A ladder of bounds on the lowest ¹A₁′, ³E′ and ³A₁′ levels of HeH₃³⁺ (centred triangle, R = 3 bohr)

Two electrons move in the continuum around fixed nuclei: H(1), H(2) and H(3) form an equilateral triangle, at a distance R from He at its centre, where R = 3. In atomic units Ĥ = h₁ + h₂ + 1/r₁₂, with h = −∇²/2 − 2/r_He − 1/r_H(1) − 1/r_H(2) − 1/r_H(3). Energies omit the nuclear repulsion, 3·2/3 + 3·1/5.196 ≈ 2.577. The point group is D3h, with He at (0, 0, 0), H(1) at (3.00, 0, 0), H(2) at (−1.50, 2.60, 0) and H(3) at (−1.50, −2.60, 0). In each of the sectors ¹A₁′ (totally symmetric), ³E′ (transforming like x) and ³A₁′, the levels are E₀ ≤ E₁ ≤ …, with each multiplet counted once. Enclose E₀.

Bounds are rounded outwards (lower ones and ρ down, upper ones up). Percentage gaps come from the printed numbers.

The simplest bound unites the centres. With the hydrogen-like g_A = −∇²/2 − 5/r_A, h = (2/5)g_He + (1/5)g_H(1) + (1/5)g_H(2) + (1/5)g_H(3), so dropping the repulsion and filling each g's shells gives at least −25 for singlets (1s²) and −15.625 for triplets (1s 2s). The states of h below −0.576 are counted by the eigenvalues above 1 of its Birman–Schwinger kernel. Expanding that in 2024 Sturmians, with a bound on the rest, shows that eigenvalue number 29 is at most 0.982, so there are only 28: 6×a₁′ + 6×e′ + 3×a₂″ + 3×e″ + a₂′. Gaussian orbitals |i⟩ approximate those, and a₂″ + 2×a₁′ + 2×e′ more allow for correlation. Bounds on their residuals prove h ≥ Σ eᵢ|i⟩⟨i| − 0.576(1 − P), where P projects on all 35. These are the main ones used below, with their radius about the centre of charge, their mean inverse distance from each kind of centre (which shows where they sit) and their e:

orbital | √⟨r²⟩ | ⟨1/r_He⟩ | ⟨1/r_H(1)⟩ | e
1a₁′ | 0.868 | 2.00 | 0.33 | −3.0019
1e′ | 2.69 | 0.46 | 0.45 | −1.6273
2a₁′ | 2.90 | 0.50 | 0.46 | −1.5868
2e′ | 2.9 | 0.47 | 0.39 | −1.2051
3a₁′ | 3.1 | 0.49 | 0.36 | −1.0887
3e′ | 3.8 | 0.38 | 0.29 | −0.9382
4a₁′ | 4.4 | 0.36 | 0.25 | −0.8540
5a₁′ | 4.2 | 0.28 | 0.27 | −0.8070
4e′ | 4.8 | 0.24 | 0.26 | −0.7240

¹A₁′ has 8·9/2 (a₁′⊗a₁′) + 8·9/2 (e′⊗e′) + 4·5/2 (a₂″⊗a₂″) + 3·4/2 (e″⊗e″) + 1·2/2 (a₂′⊗a₂′) = 89 configurations. ³E′ has 8·8 (a₁′⊗e′) + 8·7/2 (e′⊗e′) + 8·1 (e′⊗a₂′) + 4·3 (a₂″⊗e″) + 3·2/2 (e″⊗e″) = 115 configurations. ³A₁′ has 8·7/2 (a₁′⊗a₁′) + 8·7/2 (e′⊗e′) + 4·3/2 (a₂″⊗a₂″) + 3·2/2 (e″⊗e″) = 65 configurations. Without repulsion a configuration has its bare energy, the sum of its e. A state with an electron outside P is only known to lie above −3.0019 − 0.576 = −3.5779, a ceiling on every bound from these orbitals. Bazley's projection restores part of the repulsion: by Cauchy–Schwarz, 1/r₁₂ is at least the operator that is (Q r₁₂ Q)⁻¹ on a set Q of configurations and 0 elsewhere, so that replacement lowers every level.

Alone in Q, a configuration is lifted by 1/⟨r₁₂⟩, which is less than its true ⟨1/r₁₂⟩, while the others stay at their bare energies. The lowest few are:

sector | configuration | bare | ⟨r₁₂⟩ | bare + 1/⟨r₁₂⟩ | ⟨1/r₁₂⟩
¹A₁′ | (1a₁′)² | −3.0019 − 3.0019 = −6.0038 | 1.096 | −5.09 | 1.25
¹A₁′ | 1a₁′ 2a₁′ | −3.0019 − 1.5868 = −4.5887 | 2.842 | −4.24 | 0.470
¹A₁′ | 1a₁′ 3a₁′ | −3.0019 − 1.0887 = −4.0906 | 3.005 | −3.76 | 0.450
¹A₁′ | 1a₁′ 4a₁′ | −3.0019 − 0.8540 = −3.8559 | 4.164 | −3.62 | 0.336
³E′ | 1a₁′ 1e′ | −3.0019 − 1.6273 = −4.6292 | 2.709 | −4.26 | 0.428
³E′ | 1a₁′ 2e′ | −3.0019 − 1.2051 = −4.2070 | 2.848 | −3.86 | 0.426
³E′ | 1a₁′ 3e′ | −3.0019 − 0.9382 = −3.9401 | 3.664 | −3.67 | 0.346
³E′ | 1a₁′ 4e′ | −3.0019 − 0.7240 = −3.7259 | 4.640 | −3.51 | 0.243
³A₁′ | 1a₁′ 2a₁′ | −3.0019 − 1.5868 = −4.5887 | 2.885 | −4.24 | 0.390
³A₁′ | 1a₁′ 3a₁′ | −3.0019 − 1.0887 = −4.0906 | 3.033 | −3.76 | 0.386
³A₁′ | 1a₁′ 4a₁′ | −3.0019 − 0.8540 = −3.8559 | 4.179 | −3.62 | 0.298
³A₁′ | 1a₁′ 5a₁′ | −3.0019 − 0.8070 = −3.8089 | 4.081 | −3.56 | 0.279

With Q made of all configurations of the lowest orbitals (24 s in all), each sector's first two levels are bounded as follows:

orbitals | size of Q in ¹A₁′ | E₀ ≥ | E₁ ≥ | size of Q in ³E′ | E₀ ≥ | E₁ ≥ | size of Q in ³A₁′ | E₀ ≥ | E₁ ≥
1 | 1 | −5.0913 | −4.5887 | 0 | −4.6292 | −4.2070 | 0 | −4.5887 | −4.0906
3 | 2 | −5.0899 | −4.5887 | 1 | −4.2601 | −4.2070 | 0 | −4.5887 | −4.0906
4 | 4 | −5.0733 | −4.2091 | 2 | −4.2579 | −4.2070 | 1 | −4.2422 | −4.0906
5 | 5 | −5.0716 | −4.2088 | 2 | −4.2579 | −4.2070 | 1 | −4.2422 | −4.0906
8 | 10 | −5.0571 | −4.2047 | 7 | −4.2542 | −3.9401 | 4 | −4.2391 | −3.8559
13 | 18 | −5.0493 | −4.1942 | 16 | −4.2462 | −3.8338 | 9 | −4.2316 | −3.8089
18 | 30 | −5.0478 | −4.1936 | 32 | −4.2459 | −3.8326 | 17 | −4.2309 | −3.7515
28 | 55 | −5.0445 | −4.1932 | 69 | −4.2442 | −3.8268 | 36 | −4.2304 | −3.7463
30 | 66 | −5.0011 | −4.1784 | 78 | −4.2436 | −3.8261 | 45 | −4.2263 | −3.7419
35 | 89 | −4.9845 | −4.1749 | 115 | −4.2402 | −3.8200 | 65 | −4.2232 | −3.7397

For a normalized ψ of K symmetrized correlated Gaussians, λ = ⟨Ĥ⟩ is an upper bound and r = (Ĥ − λ)ψ is the residual. If λ < ρ ≤ E₁, then (Ĥ − E₀)(Ĥ − ρ) ≥ 0, which gives Temple's E₀ ≥ λ − ‖r‖²/(ρ − λ). Even with half its kinetic energy, h is certified to stay above −6. So with T the electrons' kinetic energy and any s > 0, Ĥ + c ≥ (T + s)/2 for c = 12 + s/2. Dividing the product by Ĥ + c discounts the residual's short wavelengths, and gives the weighted bound E₀ ≥ λ − μ(ρ + c)/(ρ − λ) for a certified μ ≥ 2⟨r|(T + s)⁻¹|r⟩. Both norms are rounded up far enough to cover the rounding of λ.

¹A₁′ has ρ = −4.175, s = 2 and c = 13:

K | λ | ‖r‖² | μ | Temple's bound | weighted bound | seconds
2 | −4.818 | 6.46 | 0.184 | −14.9 | −7.344 | 0.1
4 | −4.883 | 4.33 | 0.0602 | −11.00 | −5.634 | 0.3
8 | −4.903 | 2.54 | 0.0147 | −8.40 | −5.082 | 0.5
16 | −4.9089 | 1.40 | 0.00226 | −6.82 | −4.9361 | 1.3
32 | −4.90979 | 0.510 | 0.000212 | −5.604 | −4.91234 | 3.7
64 | −4.909873 | 0.154 | 1.49×10⁻⁵ | −5.120 | −4.910052 | 12
128 | −4.9098783 | 0.0698 | 9.18×10⁻⁷ | −5.0049 | −4.9098894 | 37

In the last row ρ − λ = 0.7348783, so the weighted bound subtracts 9.18×10⁻⁷·8.825/0.7348783 ≤ 0.0000111.

³E′ has ρ = −3.82, s = 5 and c = 14.5:

K | λ | ‖r‖² | μ | Temple's bound | weighted bound | seconds
2 | −4.101 | 4.82 | 0.153 | −21.3 | −9.917 | 0.05
4 | −4.194 | 3.51 | 0.0527 | −13.58 | −5.699 | 0.1
8 | −4.223 | 2.40 | 0.0174 | −10.18 | −4.685 | 0.3
16 | −4.2320 | 1.03 | 0.00352 | −6.74 | −4.3233 | 0.7
32 | −4.2338 | 0.565 | 0.000524 | −5.60 | −4.2474 | 2.3
64 | −4.23409 | 0.244 | 5.62×10⁻⁵ | −4.824 | −4.23554 | 9.7
128 | −4.234123 | 0.0912 | 5.91×10⁻⁶ | −4.455 | −4.234276 | 38

In the last row ρ − λ = 0.414123, so the weighted bound subtracts 5.91×10⁻⁶·10.68/0.414123 ≤ 0.000153.

³A₁′ has ρ = −3.74, s = 5 and c = 14.5:

K | λ | ‖r‖² | μ | Temple's bound | weighted bound | seconds
4 | −4.184 | 3.62 | 0.0490 | −12.34 | −5.372 | 0.2
8 | −4.209 | 2.50 | 0.0144 | −9.54 | −4.540 | 0.4
16 | −4.2161 | 1.06 | 0.00229 | −6.45 | −4.2679 | 1.0
32 | −4.21729 | 0.604 | 0.000306 | −5.49 | −4.22419 | 2.9
64 | −4.217428 | 0.167 | 3.30×10⁻⁵ | −4.568 | −4.218172 | 9.5
128 | −4.2174414 | 0.0896 | 3.30×10⁻⁶ | −4.406 | −4.2175158 | 33
256 | −4.2174425 | 0.0464 | 4.88×10⁻⁷ | −4.3147 | −4.2174535 | 130

In the last row ρ − λ = 0.4774425, so the weighted bound subtracts 4.88×10⁻⁷·10.76/0.4774425 ≤ 0.0000110.

Here are the lower bounds together. In brackets is each one's gap to the best upper bound, relative to the ionization energy (the ion's ground energy, from a separate trial function, less this level's upper bound: −3.001 + 4.909 = 1.908 for ¹A₁′, −3.001 + 4.234 = 1.233 for ³E′, −3.001 + 4.217 = 1.216 for ³A₁′).

method | ¹A₁′ | ³E′ | ³A₁′
united centres | −25 (1053%) | −15.625 (924%) | −15.625 (938%)
bare | −6.0038 (57%) | −4.6292 (32%) | −4.5887 (31%)
Bazley, one configuration | −5.0913 (9.5%) | −4.2601 (2.1%) | −4.2422 (2.0%)
Bazley, 35 orbitals | −4.9845 (3.9%) | −4.2402 (0.49%) | −4.2232 (0.47%)
Temple | −5.0049 (5.0%) | −4.455 (18%) | −4.3147 (8.0%)
weighted | −4.9098894 (0.00058%) | −4.234276 (0.012%) | −4.2174535 (0.00090%)
E₀ ∈ | [−4.9098894, −4.9098783] | [−4.234276, −4.234123] | [−4.2174535, −4.2174425]

³E′ − ¹A₁′ is in [0.6756023, 0.6757664], and the first row whose bound on ³E′ proves that order is "bare". ³A₁′ − ¹A₁′ is in [0.6924248, 0.6924469], and the first row whose bound on ³A₁′ proves that order is "bare". Adding at least 2.577 for the centres puts ¹A₁′ above −2.333, at least 0.514 above separated ground-state He + H⁺ + H⁺ + H⁺ (at most −(2 − 5/16)² ≤ −2.847, by a screened 1s² trial function). Adding at least 2.577 for the centres puts ³E′ above −1.658, at least 0.842 above separated ground-state He⁺ + H + H⁺ + H⁺ (−2 − 1/2 = −2.5). The lowest triplet is ³E′, as the same methods give ³A₁′ ≥ −4.2174535, ³A₂″ ≥ −3.9251, ³E″ ≥ −3.6699 and at least −3.5779 in every other sector. The last trial functions have these means, which are not bounds (Σ runs over the electrons, and equivalent centres are averaged):

state | kinetic energy | r₁₂ | 1/r₁₂ | Σ1/r_He | Σ1/r_H(1)
¹A₁′ | 2.885 | 1.44 | 0.936 | 3.356 | 0.673
³E′ | 2.549 | 3.06 | 0.365 | 2.361 | 0.809
³A₁′ | 2.671 | 3.14 | 0.352 | 2.418 | 0.801